A particle in a wavy disc with the harmonics 1, 4 and 6

A hard wall follows (ρ cos t, ρ sin t), with ρ = 1 + 0.2 cos t − 0.05 cos 4t − 0.05 cos 6t. Bound the lowest eigenvalue λ of the continuum −∇² inside.

Bounds, including those on the sums u and v, are rounded outwards (lower ones down, upper ones up). Percentages come from the printed bounds.

The area is 1.0225π, so Faber–Krahn gives λ ≥ 5.655. In polar coordinates, these two sums solve −∇²ψ = k²ψ exactly, for k = 2.34 and 2.48:

u = J₀(2.34r) + 0.45 J₁(2.34r) cos θ + 0.03 J₂(2.34r) cos 2θ − 0.94 J₄(2.34r) cos 4θ + 1.6 J₅(2.34r) cos 5θ − 16 J₆(2.34r) cos 6θ
v = J₀(2.48r) + 0.57 J₁(2.48r) cos θ − 0.03 J₂(2.48r) cos 2θ + 0.15 J₃(2.48r) cos 3θ − J₄(2.48r) cos 4θ + 1.8 J₅(2.48r) cos 5θ − 11 J₆(2.48r) cos 6θ

Along the part of the wall that symmetry doesn't repeat, with each term rounded to four decimals and left out if that gives zero:

t | r | u on the wall | v on the wall
0° | 1.100 | −0.0845 + 0.2151 + 0.0137 − 0.0764 + 0.0355 − 0.0794 = 0.0240 | −0.1547 + 0.2468 − 0.0142 + 0.0389 − 0.0982 + 0.0516 − 0.0751 = −0.0049
15° | 1.168 | −0.1571 + 0.1874 + 0.0123 − 0.0464 + 0.0120 = 0.0082 | −0.2232 + 0.2073 − 0.0126 + 0.0308 − 0.0593 + 0.0173 = −0.0397
30° | 1.248 | −0.2320 + 0.1434 + 0.0073 + 0.0572 − 0.0532 + 0.1580 = 0.0807 | −0.2907 + 0.1494 − 0.0073 + 0.0725 − 0.0765 + 0.1480 = −0.0046
45° | 1.191 | −0.1801 + 0.1316 + 0.0989 − 0.0356 = 0.0148 | −0.2443 + 0.1434 − 0.0319 + 0.1261 − 0.0514 = −0.0581
60° | 1.075 | −0.0561 + 0.1110 − 0.0067 + 0.0354 + 0.0160 − 0.0699 = 0.0297 | −0.1273 + 0.1288 + 0.0070 − 0.0372 + 0.0456 + 0.0233 − 0.0662 = −0.0260
75° | 1.027 | 0.0011 + 0.0605 − 0.0112 − 0.0303 + 0.0252 = 0.0453 | −0.0712 + 0.0716 + 0.0118 − 0.0239 − 0.0392 + 0.0368 = −0.0141
90° | 1.000 | 0.0341 − 0.0126 − 0.0554 + 0.0468 = 0.0129 | −0.0384 + 0.0133 − 0.0718 + 0.0444 = −0.0525
105° | 0.923 | 0.1325 − 0.0654 − 0.0101 − 0.0210 − 0.0155 = 0.0205 | 0.0612 − 0.0799 + 0.0107 + 0.0189 − 0.0274 − 0.0228 = −0.0393
120° | 0.875 | 0.1966 − 0.1290 − 0.0055 + 0.0174 − 0.0063 − 0.0220 = 0.0512 | 0.1271 − 0.1596 + 0.0058 + 0.0236 + 0.0227 − 0.0092 − 0.0210 = −0.0106
135° | 0.909 | 0.1518 − 0.1799 + 0.0397 + 0.0106 = 0.0222 | 0.0810 − 0.2208 + 0.0182 + 0.0518 + 0.0155 = −0.0543
150° | 0.902 | 0.1608 − 0.2210 + 0.0057 + 0.0193 + 0.0125 + 0.0261 = 0.0034 | 0.0902 − 0.2718 − 0.0060 + 0.0252 + 0.0184 + 0.0249 = −0.1191
165° | 0.782 | 0.3229 − 0.2529 + 0.0081 − 0.0116 − 0.0019 = 0.0646 | 0.2592 − 0.3193 − 0.0088 − 0.0127 − 0.0152 − 0.0028 = −0.0996
180° | 0.700 | 0.4337 − 0.2580 + 0.0080 − 0.0154 − 0.0044 − 0.0061 = 0.1578 | 0.3772 − 0.3304 − 0.0087 − 0.0135 − 0.0203 − 0.0065 − 0.0059 = −0.0081

A fine grid with a bound on the second derivative proves u ≥ 0.0029 and v ≤ −0.0043 on the whole wall. As v(0) = 1, a nodal domain of v lies inside, so λ ≤ 2.48² = 6.1504. If u were negative somewhere inside, that nodal domain would have the level 2.34², and so by Faber–Krahn an area of at least 1.056π. The area 1.0225π is too small. So u is positive, and by Barta λ ≥ 2.34² = 5.4756, which falls short of the first bound. Linear programs for the coefficients, which must leave a margin for the gaps in the grid, give:

highest order | lower | upper | gap/upper | time
0 | 3.7 | 11.9 | 69% | 0.2 s
1 | 4.83 | 6.83 | 29% | 0.3 s
2 | 5.04 | 6.52 | 23% | 0.4 s
4 | 5.20 | 6.32 | 18% | 0.4 s
7 | 5.61 | 6.00 | 6.5% | 0.4 s
11 | 5.71 | 5.91 | 3.4% | 0.7 s
17 | 5.764 | 5.852 | 1.5% | 1.1 s

The best lower bound, 5.764, beats Faber–Krahn by 1.9%.